Ne⁸⁺ in a plasma of screening length 5

In atomic units and in the continuum, two electrons around a fixed nucleus have H = Σ (pᵢ²/2 − 10y(rᵢ)) + Σ y(rᵢⱼ), with y = e^(−0.2r)/r and one pair. Bound the lowest energy E.

Final and intermediate bounds are rounded outwards (lower ones down, upper ones up). Gaps come from the printed bounds.

1. Hulthén's potential. The s levels of Hulthén's −10δ/(e^(δr) − 1) are −(10/k − kδ/2)₊²/2, for k = 1, 2, …. The same formula with k > ℓ bounds the others, as lowering the centrifugal 1/r² to δ²/(4 sinh²(δr/2)) keeps it solvable. With δ = 0.2 that potential lies below −10y, so without repulsion E ≥ −2·9.9²/2 = −98.01.
δ = 0.4 fits better: with x = 0.2r, y exceeds δ/(e^(δr) − 1) by 0.2e^(−x)(1/x − 1/sinh x) ≤ 0.2x·e^(−x)/6 < 0.2/16. That costs at most 0.125 a particle, and E ≥ −2·(9.8²/2 + 0.125) = −96.29.

2. Bazley's projection. That potential's ground state is (e^(−9.8r) − e^(−10.2r))/r, at −48.02, and everything else lies at least 37.44 higher. In it
⟨e^(0.2r)⟩ = (1/19.4 − 2/19.8 + 1/20.2)/(1/19.6 − 2/20 + 1/20.4) ≤ 1.031,
⟨r·e^(0.2r)⟩ = (1/19.4² − 2/19.8² + 1/20.2²)/(1/19.6 − 2/20 + 1/20.4) ≤ 0.1562.
As 1/y(r₁₂) ≤ (r₁ + r₂)e^(0.2(r₁ + r₂)), Cauchy–Schwarz makes y(r₁₂) at least 1/(2·1.031·0.1562) ≥ 3.104 times the projector on two such orbitals. With n particles in the orbital, the extra energy is at least 3.104 (n = 2), 37.44 (n = 1) or 2·37.44 (n = 0). So E ≥ −96.29 + 3.104 ≥ −93.19.

3. Trial states. In e^(−10r), ⟨y(r)⟩ = 4·10³/20.2² ≥ 9.80296. The distance u = r₁₂ has the density (500u² + 10000u³ + 200000u⁴/3)e^(−20u), so ⟨y(r₁₂)⟩ = 10³/(2·20.2²) + 2·10⁴/20.2³ + 4·10⁵/20.2⁴ ≤ 6.0543. Hence E ≤ 2·(10²/2 − 10·9.80296) + 6.0543 ≤ −90.00.
In e^(−9.7r), ⟨y(r)⟩ = 4·9.7³/19.6² ≥ 9.50305 and ⟨y(r₁₂)⟩ = 9.7³/(2·19.6²) + 2·9.7⁴/19.6³ + 4·9.7⁵/19.6⁴ ≤ 5.8670. Hence E ≤ 2·(9.7²/2 − 10·9.50305) + 5.8670 ≤ −90.10.

Result: −93.19 ≤ E ≤ −90.10. Relative to the trial state's total binding, 90.10, the gaps are 8.8% (δ = 0.2), 6.9% (δ = 0.4) and 3.4% (Bazley). With one particle fewer the energy is at least −(48.02 + 0.125) ≥ −48.15, so the last one is bound by at least 41.95.

Second case. Two electrons around a fixed nucleus have H = Σ (pᵢ²/2 − 10y(rᵢ)) + Σ y(rᵢⱼ), with y = e^(−0.5r)/r and one pair.

1. Hulthén's potential. With δ = 0.5 that potential lies below −10y, so without repulsion E ≥ −2·9.75²/2 = −1521/16 ≥ −95.07.
δ = 1 fits better: with x = 0.5r, y exceeds δ/(e^(δr) − 1) by 0.5e^(−x)(1/x − 1/sinh x) ≤ 0.5x·e^(−x)/6 < 0.5/16. That costs at most 0.313 a particle, and E ≥ −2·(9.5²/2 + 0.313) ≥ −90.88.

2. Bazley's projection. That potential's ground state is (e^(−9.5r) − e^(−10.5r))/r, at −45.125, and everything else lies at least 37.125 higher. In it
⟨e^(0.5r)⟩ = (1/18.5 − 2/19.5 + 1/20.5)/(1/19 − 2/20 + 1/21) ≤ 1.080,
⟨r·e^(0.5r)⟩ = (1/18.5² − 2/19.5² + 1/20.5²)/(1/19 − 2/20 + 1/21) ≤ 0.1663.
As 1/y(r₁₂) ≤ (r₁ + r₂)e^(0.5(r₁ + r₂)), Cauchy–Schwarz makes y(r₁₂) at least 1/(2·1.080·0.1663) ≥ 2.783 times the projector on two such orbitals. With n particles in the orbital, the extra energy is at least 2.783 (n = 2), 37.125 (n = 1) or 2·37.125 (n = 0). So E ≥ −90.88 + 2.783 ≥ −88.10.

3. Trial states. In e^(−10r), ⟨y(r)⟩ = 4·10³/20.5² ≥ 9.51814. The distance u = r₁₂ has the density (500u² + 10000u³ + 200000u⁴/3)e^(−20u), so ⟨y(r₁₂)⟩ = 10³/(2·20.5²) + 2·10⁴/20.5³ + 4·10⁵/20.5⁴ ≤ 5.7762. Hence E ≤ 2·(10²/2 − 10·9.51814) + 5.7762 ≤ −84.58.
In e^(−9.7r), ⟨y(r)⟩ = 4·9.7³/19.9² ≥ 9.21868 and ⟨y(r₁₂)⟩ = 9.7³/(2·19.9²) + 2·9.7⁴/19.9³ + 4·9.7⁵/19.9⁴ ≤ 5.5895. Hence E ≤ 2·(9.7²/2 − 10·9.21868) + 5.5895 ≤ −84.69.

Result: −88.10 ≤ E ≤ −84.69. Relative to the trial state's total binding, 84.69, the gaps are 12.3% (δ = 0.5), 7.3% (δ = 1) and 4.0% (Bazley). With one particle fewer the energy is at least −(45.125 + 0.313) ≥ −45.44, so the last one is bound by at least 39.25.

Third case. Two electrons around a fixed nucleus have H = Σ (pᵢ²/2 − 10y(rᵢ)) + Σ y(rᵢⱼ), with y = e^(−r)/r and one pair.

1. Hulthén's potential. With δ = 1 that potential lies below −10y, so without repulsion E ≥ −2·9.5²/2 = −90.25.
δ = 2 fits better: with x = r, y exceeds δ/(e^(δr) − 1) by e^(−x)(1/x − 1/sinh x) ≤ x·e^(−x)/6 < 1/16. That costs at most 0.625 a particle, and E ≥ −2·(9²/2 + 0.625) = −82.25.

2. Bazley's projection. That potential's ground state is (e^(−9r) − e^(−11r))/r, at −40.5, and everything else lies at least 36 higher. In it
⟨e^(r)⟩ = (1/17 − 2/19 + 1/21)/(1/18 − 2/20 + 1/22) ≤ 1.168,
⟨r·e^(r)⟩ = (1/17² − 2/19² + 1/21²)/(1/18 − 2/20 + 1/22) ≤ 0.1858.
As 1/y(r₁₂) ≤ (r₁ + r₂)e^((r₁ + r₂)), Cauchy–Schwarz makes y(r₁₂) at least 1/(2·1.168·0.1858) ≥ 2.303 times the projector on two such orbitals. With n particles in the orbital, the extra energy is at least 2.303 (n = 2), 36 (n = 1) or 2·36 (n = 0). So E ≥ −82.25 + 2.303 ≥ −79.95.

3. Trial states. In e^(−10r), ⟨y(r)⟩ = 4·10³/21² ≥ 9.07029. The distance u = r₁₂ has the density (500u² + 10000u³ + 200000u⁴/3)e^(−20u), so ⟨y(r₁₂)⟩ = 10³/(2·21²) + 2·10⁴/21³ + 4·10⁵/21⁴ ≤ 5.3502. Hence E ≤ 2·(10²/2 − 10·9.07029) + 5.3502 ≤ −76.05.
In e^(−9.6r), ⟨y(r)⟩ = 4·9.6³/20.2² ≥ 8.67303 and ⟨y(r₁₂)⟩ = 9.6³/(2·20.2²) + 2·9.6⁴/20.2³ + 4·9.6⁵/20.2⁴ ≤ 5.1040. Hence E ≤ 2·(9.6²/2 − 10·8.67303) + 5.1040 ≤ −76.19.

Result: −79.95 ≤ E ≤ −76.19. Relative to the trial state's total binding, 76.19, the gaps are 18.5% (δ = 1), 8.0% (δ = 2) and 4.9% (Bazley). With one particle fewer the energy is at least −(40.5 + 0.625) ≥ −41.13, so the last one is bound by at least 35.06.